Barta bounds for the 2sσ level of FB¹³⁺ at R = 0.5

An electron in ℝ³ has H = −½Δ − 9/r_A − 5/r_B in atomic units, with A and B fixed 0.5 apart. With ξ = (r_A+r_B)/0.5 and η = (r_B−r_A)/0.5, 2sσ is f(ξ)g(η), where f has one node and g has no node. We enclose its energy E without any integral.

Bounds are rounded outwards (lower ones down, upper ones up). Gaps come from the printed bounds.

For E = −8p², 2r_Ar_B(H−E) acts on fg as the sum of
X = −(ξ²−1)∂² − 2ξ∂ + p²(ξ²−1) − 7ξ and Y = −(1−η²)∂² + 2η∂ + p²(1−η²) − 2η.
X's second eigenvalue α and Y's lowest β grow with p and cancel at 2sσ, so α + β ≥ 0 at some p proves E ≥ −8p². Barta's inequality, applied between the nodes, keeps them within the ranges of Xf/f and Yg/g for trial functions with the right numbers of nodes. These ratios have poles unless Xf and Yg vanish at the nodes.

From below, take p = 1.43, t = (ξ−1)/(ξ+1) in [0,1), and f = (ξ+1)^(1.448) e^(−1.43ξ)h(t). Then Xf/f has the term (2.86×2.448 − 7)ξ ≥ 0.00128, and the rest is −5.5893 − 2.0967t − [t(1−t)²h″ + (1 − 4.824t − 1.896t²)h′]/h. Put h = (t−0.1938)exp(∫v dt) with v ≈ 0.0242, which makes Xf vanish at 0.1938. That makes the rest
−0.4535 + 0.0031t − 0.0013t² − 0.0006t³,
whose turning and end values are −0.4535 at t = 0, −0.4523 at 0.76 and −0.4524 at 1. Adding the ξ term's 0.00128, α ≥ −0.453.
Put g = exp(∫v dη) with v = 1.023 + 0.252η. Then Yg/g = 2.0449 − 2η − 2.0449η² − (1−η²)(1.2985 + 0.5156η + 0.0635η²) + 2η(1.023 + 0.252η)
= 0.7464 − 0.4696η − 0.3059η² + 0.5156η³ + 0.0635η⁴,
whose turning and end values are 0.4580 at η = −1, 0.8539 at −0.40, 0.4592 at 0.73 and 0.5500 at 1. So β ≥ 0.458, α + β ≥ 0.005, and E ≥ −8(1.43)² ≥ −16.36. Here and below, coefficients are shown rounded, but each step and value uses the exact ones.

From above, take p = 1.4205, and f = (ξ+1)^(1.4639) e^(−1.4205ξ)h(t). Then Xf/f has the term (2.841×2.4639 − 7)ξ ≤ −0.0000601, and the rest is −5.6228 − 2.1430t − [t(1−t)²h″ + (1 − 4.7542t − 1.9278t²)h′]/h. Put h = (t−0.19612)exp(∫v dt) with v = ℓ + (t−0.19612)(0.0001), where ℓ ≈ 0.0258 has the least degree that makes Xf vanish at 0.19612. That makes the rest
−0.5497 − 0.0005t + 0.0005t² − 0.0008t³ − (5×10⁻⁶)t⁴ − (1×10⁻⁸)t⁵,
which runs from −0.5497 at t = 0 to −0.5505 at 1. Adding the ξ term's −0.0000601, α ≤ −0.549.
Put g = exp(∫v dη) with v = 1.1907 + 0.0826η. Then Yg/g = 2.0178 − 2η − 2.0178η² − (1−η²)(1.5004 + 0.1967η + 0.0068η²) + 2η(1.1907 + 0.0826η)
= 0.5175 + 0.1847η − 0.3591η² + 0.1967η³ + 0.0068η⁴,
whose turning and end values are −0.2162 at η = −1, 0.5467 at 0.37, 0.5389 at 0.79 and 0.5466 at 1. So β ≤ 0.547, α + β ≤ −0.002, and E ≤ −8(1.4205)² ≤ −16.142.

At p = 1.43, α's floor −0.453 becomes −1.83 with the node 0.1938 at 0.1838 and −0.93 with the node 0.1938 at 0.2038. At p = 1.43, β's floor 0.458 becomes −1.50 without the coefficient 1.023 and −0.05 without the coefficient 0.252. Without (ξ+1)^(1.448), Xf/f would fall like −4.14ξ and give no bound.

Tuning p, the nodes and the polynomials in the two exponents, of the listed degrees in t and η, gives these bounds on E. It starts from a fit to the finite-difference results below. The slack is how far the floors lie under α and β at the true p.
degrees | lower | upper | gap/(−E) | slack under α, β | time
1, 0 | −22.6 | −12.8 | 61% | 0.0002, 3 | 50 ms
1, 1 | −17.4 | −16.0 | 8.6% | 0.0002, 0.5 | 60 ms
2, 2 | −16.35 | −16.14 | 1.3% | 2×10⁻⁵, 0.08 | 70 ms
2, 3 | −16.214 | −16.176 | 0.23% | 2×10⁻⁵, 0.01 | 70 ms
3, 4 | −16.1899 | −16.1849 | 0.031% | <10⁻⁶, 0.001 | 80 ms
4, 6 | −16.18736 | −16.18704 | 0.0020% | <10⁻⁶, 7×10⁻⁵ | 80 ms
5, 8 | −16.1872198 | −16.1872112 | 5.3×10⁻⁵% | <10⁻⁶, 2×10⁻⁶ | 0.1 s

Finite differences, uncertified, give E ≈ −16.1872 and α = −β ≈ −0.5293, with f vanishing at t ≈ 0.196. At degree 2, the best Yg/g touches its floor at −1.00 (weight 0.12) and 0.72 (weight 0.88), the weights being the Lagrange multipliers of the search for the highest floor. As a distribution these have ⟨η⟩ = 0.51 and ⟨η²⟩ = 0.58, against the true 0.59 and 0.50.